²⁴Na in the d5/2–s1/2 shell model with pairing and quadrupole forces, spin 0

²⁴Na is modelled as three protons and five neutrons outside an inert ¹⁶O core, in the finite basis of the orbits 0d5/2 and 1s1/2 at ε = 0 and 0.9 MeV. They interact only through isovector pairing of time-reversed states, with G = 0.8 MeV (so that a J = 0 pair in one orbit gains (j + ½)G), and the force −0.4 MeV·(r₁r₂/b²)² P₂(cos θ₁₂) between distinct nucleons, for oscillator orbitals of length b. Bound E, the lowest of the 19 levels with spin I = 0.

Bounds are rounded outwards (lower ones down, upper ones up). Gaps come from the printed numbers, and each set of other percentages is rounded to sum to 100%.

Diagonal elements of the interaction V, in MeV:
d5/2–d5/2, J = 0…5: −3.52, −0.74, −0.11, 0.46, 0.56, −0.40
d5/2–s1/2, J = 2, 3: 0.16, −0.80 (T = 0) and −0.16, 0.80 (T = 1)
s1/2–s1/2, J = 0, 1: −0.80, 0
Between J = 0 pairs in d5/2, s1/2, V ≈ [−3.52, −2.77; −2.77, −0.80].

Average over all determinants of protons (d5/2)³, neutrons (d5/2)⁵. Pair counts times means of the unrounded V, isospin 0 then 1, are 8.75·(−0.160) + 19.25·0.064 for d5/2–d5/2. With Σε = 0, this centroid, taken without regard to spin, is −0.17.

H is the sum over 28 pairs of V + (ε₁ + ε₂)/7, whose lowest eigenvalues, with their (J, T), are at least −5.178 (0, 1), −1.410 (3, 0), −1.309 (1, 0) and −0.876 (2, 1). So E ≥ 28·(−5.178) ≥ −144.99. By Yang's bound one pair state holds at most 8·10/(2·16) = 5/2 pairs, so filling the multiplets gives E ≥ (15/2)·(−5.178) + (35/2)·(−1.410) + 3·(−1.309) ≥ −67.44.

Minimizing ⟨H⟩ over two-body density matrices that obey necessary conditions gives a lower bound. Coupled to good angular momentum, the matrix has 16 entries, with ⟨I²⟩ = 0 and ⟨T²⟩ ≥ 2. D, Q and G require ⟨O†O⟩ ≥ 0 for O = aa, a†a† and a†a, and T1 and T2 require ⟨O†O + OO†⟩ ≥ 0 for a†a†a† and a†a†a, in blocks labelled by the rank and isospin of O. Where a row's optimum clearly violates a block not yet imposed, one is named. The last row gives up isospin averaging, to fix exactly Z = 3 valence protons.
conditions | blocks, largest size | E ≥ | gap | violated eigenvalue | time
D | 8, 2 | −89.97 | 961% | G(1, 0): −4.7 | 10 ms
DQ | 16, 2 | −83.35 | 883% | G(1, 0): −3.0 | 10 ms
DG | 20, 3 | −20.14 | 136% | Q(3, 0): −0.037 | 20 ms
DQG | 28, 3 | −19.89 | 133% | T2(7/2, 1/2): −0.23 | 30 ms
+T1 | 40, 6 | −15.86 | 85% | T2(3/2, 1/2): −0.075 | 40 ms
+T2 | 55, 18 | −13.70 | 60% | – | 90 ms
+sharp Z | 62, 36 | −13.65 | 59% | – | 0.3 s
From above, diagonalization (388 states, 30 ms) gives −8.63. So −13.65 ≤ E ≤ −8.63 MeV, with the lower bound from the +sharp Z row, whose own certificate isn't printed. Gaps to that upper bound are shares of 8.46 MeV, the trial state's gain below the centroid.

In the trial state, the DQG certificate's squares make up its gap of 11.26 MeV (G 56%, T² 32%, Q 11%, D 1%). Of its 12 G blocks, these matter most. Listed, from unrounded values, are the lowest eigenvalue at the DQ optimum, the MeV lost if the block is dropped, its squares' value in the trial state, and the main transitions in its leading square (where that is well determined).
block | eigenvalue | loss | value | transitions
(3, 0) | −1.83 | 8.0 | 0.41 | 41% s1/2→d5/2, 34% d5/2→s1/2, 25% d5/2→d5/2
(1, 0) | −3.00 | 3.1 | 0.08 | –
(1, 1) | −1.07 | 1.6 | 1.97 | 69% d5/2→d5/2, 31% s1/2→s1/2
(3, 1) | −0.28 | 1.4 | 3.61 | 40% s1/2→d5/2, 34% d5/2→s1/2, 26% d5/2→d5/2
(2, 0) | −1.83 | 0.95 | 0.14 | 53% s1/2→d5/2, 47% d5/2→s1/2
(5, 0) | −1.06 | 0.27 | 0.07 | 100% d5/2→d5/2

The orbits' occupations (uncertified), and the number of pairs in the fullest J = 0 isotriplet:
optimum | d5/2 | s1/2 | pairs
DQ | 6.00 | 2.00 | 16.30
DQG | 6.13 | 1.87 | 3.25
+T1 | 6.67 | 1.33 | 3.21
+T2 | 6.58 | 1.42 | 2.86
diagonalization | 6.57 | 1.43 | 2.54

With ⟨H⟩ ≤ −8.63 added, the last rung proves that the lowest state has, on average, 4.53 to 7.78 nucleons in d5/2 and 0.22 to 3.47 in s1/2. So d5/2 holds at least 0.22 fewer than the 8 of simple filling.